A local energy with a node for a particle on the 3-sphere

A particle on the unit 3-sphere has H = −∇² + V with V = 6 cos²θ + cos⁴θ (ħ²/2m = 1), where θ is the angle from a pole. E₀ < E₁ < … are its levels among functions of θ alone. Bound the excited level E₁.

Bounds are rounded outwards (lower ones down, upper ones up). Gaps and percentages come from the rounded numbers as printed.

Here ∇²ψ = ψ″ + 2ψ′ cot θ, with weight sin²θ. With c = cos θ ∈ [−1, 1], V = c⁴ + 6c².

Let ξ = P exp(−∫W dθ) have one node in 0 < θ < π. States that vanish at ξ's node form a subspace of codimension one, on which Barta's argument works on each side, so E₁ ≥ inf U with U = Hξ/ξ = V + div W − W² + (2WP′ − ∇²P)/P and div W = W′ + 2W cot θ. W is chosen to cancel the pole, and primes mean d/dθ.

Take P = c and W = 0. Then
  2WP′ − ∇²P = 3c
  V + div W − W² = c⁴ + 6c²
  U = c⁴ + 6c² + 3
  U − 3 = c⁴ + 6c² ≥ 0
so E₁ ≥ 3.

Take P = c and W = −(7c/6) sin θ. Then
  2WP′ − ∇²P = 16c/3 − 7c³/3 = (16/3 − 7c²/3)c
  V + div W − W² = 85c⁴/36 − c²/36 + 7/6
  U = 85c⁴/36 − 85c²/36 + 13/2
  U − 851/144 = 85c⁴/36 − 85c²/36 + 85/144 = (85/36)(c² − 1/2)² ≥ 0
so E₁ ≥ 851/144 > 5.90.

Upper bound. The eigenvalues of H on any two-dimensional subspace, its Ritz values, lie above E₀ and E₁ in turn. Take φ = 1 and the orthogonal χ = c. Matrix elements are taken as (g, Hh) = ∫(g′h′ + Vgh). Averaging over the normalized measure, ⟨cⁿ⁺²⟩/⟨cⁿ⟩ = (n + 1)/(n + 4) and odd moments vanish, so ⟨c²⟩ = 1/4, ⟨c⁴⟩ = 1/8 and ⟨c⁶⟩ = 5/64. Then
  (φ, Hφ) = ⟨c⁴ + 6c²⟩ = 1/8 + 3/2 = 13/8
  (φ, Hχ) = ⟨c⁵ + 6c³⟩ = 0
  (χ, Hχ) = ⟨c⁶ + 6c⁴ − c² + 1⟩ = 5/64 + 3/4 − 1/4 + 1 = 101/64
  ‖χ‖² = ⟨c²⟩ = 1/4
The Ritz values solve (E − 13/8)(E − 101/16) = 0, so E₀ ≤ 13/8 < 1.63 and E₁ ≤ 101/16 < 6.32.

So 5.90 ≤ E₁ ≤ 6.32, a gap of 8.9% of the spacing E₁ − E₀ (4.72). Numerically (uncertified) E₁ ≈ 6.063. On the same scale the lower bounds 3.00 and 5.90 miss it by 65% and 3.5%, and the upper by 5.4%.